Ising network of five spins with a staggered mode

With Pauli matrices X, Y, Z, and no cut-off on the quanta, whose energy is the unit,
H = h + a†a + gV(a + a†), g = 0.2,
h = 0.5(Z₁ + Z₂ + Z₃ + Z₄ + Z₅) + 0.25(Z₁Z₂ + Z₁Z₄ + Z₂Z₃ + Z₂Z₅ + Z₃Z₄ + Z₃Z₅),
V = X₁ − X₂ + X₃ − X₄ + X₅.
Enclose the lowest energy E.

Bounds, which may include a small safety margin, are rounded outwards (lower ones down, upper ones up). Gaps come from the printed numbers.

h has the lowest level −1.500. With |A|² = A†A, dropping |a + gV|² leaves h − 0.04V² ≥ −1.927, where
V² = 5 − 2(X₁X₂ − X₁X₃ + X₁X₄ − X₁X₅ + X₂X₃ − X₂X₄ + X₂X₅ + X₃X₄ − X₃X₅ + X₄X₅).
The bound ignores the commutators
C = [h, V] = i(Y₁ − Y₂ + Y₃ − Y₄ + Y₅) + 0.5i(Y₁Z₂ − Z₁Y₂ + Y₁Z₄ − Z₁Y₄ − Y₂Z₃ + Z₂Y₃ − Y₂Z₅ + Z₂Y₅ + Y₃Z₄ − Z₃Y₄ + Y₃Z₅ + Z₃Y₅),
D = [V, C] = −2(Z₁ + Z₂ + Z₃ + Z₄ + Z₅) − 2(Y₁Y₂ + Z₁Z₂ + Y₁Y₄ + Z₁Z₄ + Y₂Y₃ + Z₂Z₃ + Y₂Y₅ + Z₂Z₅ + Y₃Y₄ + Z₃Z₄ − Y₃Y₅ + Z₃Z₅),
C†C = 8 + 2(Z₁ + Z₄ + Z₅) + 3(Z₂ + Z₃) − 0.5(X₁X₂ + X₁X₄ − Z₁Z₅ + X₂X₃ − Z₂Z₃ + X₂X₅ − Z₂Z₅ + X₃X₄ − X₃X₅ − Z₃Z₅ − Z₄Z₅) − 2(Y₁Y₂ + Y₁Y₄ + Y₃Y₄) + 3(Y₁Y₃ + Y₂Y₄) + Z₁Z₃ + Z₂Z₄ + 2.5(Y₁Y₅ − Y₂Y₃ − Y₂Y₅ + Y₃Y₅ − Y₄Y₅) − Y₁Y₂Z₃ − Z₁Y₂Y₃ − Y₁Y₂Z₄ − Y₁Z₂Y₄ − Y₁Y₂Z₅ − Z₁Y₂Y₅ − Y₁Z₃Y₄ − Z₁Y₃Y₄ + Y₁Y₃Z₅ + Y₁Z₃Y₅ + Y₁Z₄Y₅ − Z₁Y₄Y₅ − Y₂Y₃Z₄ − Z₂Y₃Y₄ + Y₂Y₄Z₅ − Z₂Y₄Y₅ − Y₃Y₄Z₅ + Y₃Z₄Y₅ + 2(Y₁Z₂Y₃ + Z₁Y₂Y₄ + Y₁Z₂Y₅ + Y₁Y₃Z₄ + Y₂Z₃Y₄ − Y₂Y₃Z₅ − Y₂Z₃Y₅ + Z₂Y₃Y₅ − Z₃Y₄Y₅) − 0.5(Y₁Y₂Z₃Z₄ + Y₁Z₂Z₃Y₄ + Z₁Y₂Y₃Z₄ + Z₁Z₂Y₃Y₄ − Y₁Z₂Y₃Z₅ − Y₁Z₂Z₃Y₅ + Z₁Y₂Y₃Z₅ + Z₁Y₂Z₃Y₅ + Y₁Y₂Z₄Z₅ − Y₁Z₂Z₄Y₅ − Z₁Y₂Y₄Z₅ + Z₁Z₂Y₄Y₅ − Y₁Y₃Z₄Z₅ − Y₁Z₃Z₄Y₅ + Z₁Y₃Y₄Z₅ + Z₁Z₃Y₄Y₅ + Y₂Y₃Z₄Z₅ − Y₂Z₃Y₄Z₅ − Z₂Y₃Z₄Y₅ + Z₂Z₃Y₄Y₅) + Y₁Z₂Y₃Z₄ + Z₁Y₂Z₃Y₄.

Eigenstates have ⟨[H, Va]⟩ = ⟨(C − V)a − gV²⟩ = 0. Adding cg times this and its adjoint turns the square into |a + g(1 − c)V − gcC|², and leaves h − g²[(1 + c²)V² − c(1 − c)D + c²C†C]. Its lowest level, a lower bound on E for any c, is at least −1.914 at c = 0.05, −1.906 at 0.1, −1.904 at 0.15, −1.908 at 0.2 and −1.917 at 0.25 (near the best of eleven values tried, 9 ms in all). For c = 0.15 the operator is
h − 0.0409V² + 0.0051D − 0.0009C†C.

The adiabatic bound works with the coordinate q = (a + a†)/2 instead. The zero-point energy of an oscillator of frequency κ gives a†a ≥ (1 − κ²)q² − (1 − κ)/2, and what is left can be minimized at each q. The lowest level of h + 0.4qV is concave in q, so it lies above its chords, and its slope is at most 2 in size. At q = 0, ±0.2, …, ±1.2 it is at least −1.501, −1.628, −1.841, −2.113, −2.42, −2.747, −3.088. With κ = 0.3 the worst piece is −1.112 − 1.635q + 0.91q² − 0.35, at q ≈ 0.898, so E ≥ −2.197. A finer and wider grid gives −2.194 at κ = 0.3, and a coherent state at q = 0.8 gives E ≤ −1.779.

Ritz gives −1.707 with 1 quantum, −1.798 with 2, −1.8416 with 4 and −1.8442219 with 8. From below, E ≥ x if every 32×32 pivot Fₙ = h + n − x − (n + 1)g²VFₙ₊₁⁻¹V is positive, where a completed square shows Fₙ ≥ n/2 for large n. With that and Ritz at 17 quanta, E is in [−1.8442229, −1.8442228] (40 ms). Relative to the shift from h's level (≈ 0.344) the gaps are 24% (square), 17% (commutator) and 102% (adiabatic).

uncertified means | h | V² | D | C†C
lowest level at c = 0 | −1.34 | 14.70 | 7.86 | 3.65
at c = 0.15 | −1.32 | 15.21 | 7.63 | 3.81
Ritz state, with ⟨a†a⟩ ≈ 0.52 | −1.24 | 15.82 | 7.39 | 5.22

As g varies, with the lower bounds on the left:
g | square | commutator (c) | adiabatic (κ) | E | coherent state
0.05 | −1.518 | −1.516 (0.2) | −1.572 (0.92) | [−1.513, −1.512] | −1.502
0.1 | −1.578 | −1.569 (0.2) | −1.693 (0.75) | [−1.554, −1.553] | −1.514
0.15 | −1.701 | −1.683 (0.2) | −1.889 (0.5) | [−1.645, −1.644] | −1.564
0.2 | −1.927 | −1.904 (0.15) | −2.194 (0.3) | [−1.845, −1.844] | −1.779
0.3 | −2.849 | −2.823 (0.1) | −3.221 (0.1) | [−2.772, −2.771] | −2.750
0.4 | −4.421 | −4.395 (0.05) | −4.821 (0.05) | [−4.348, −4.347] | −4.335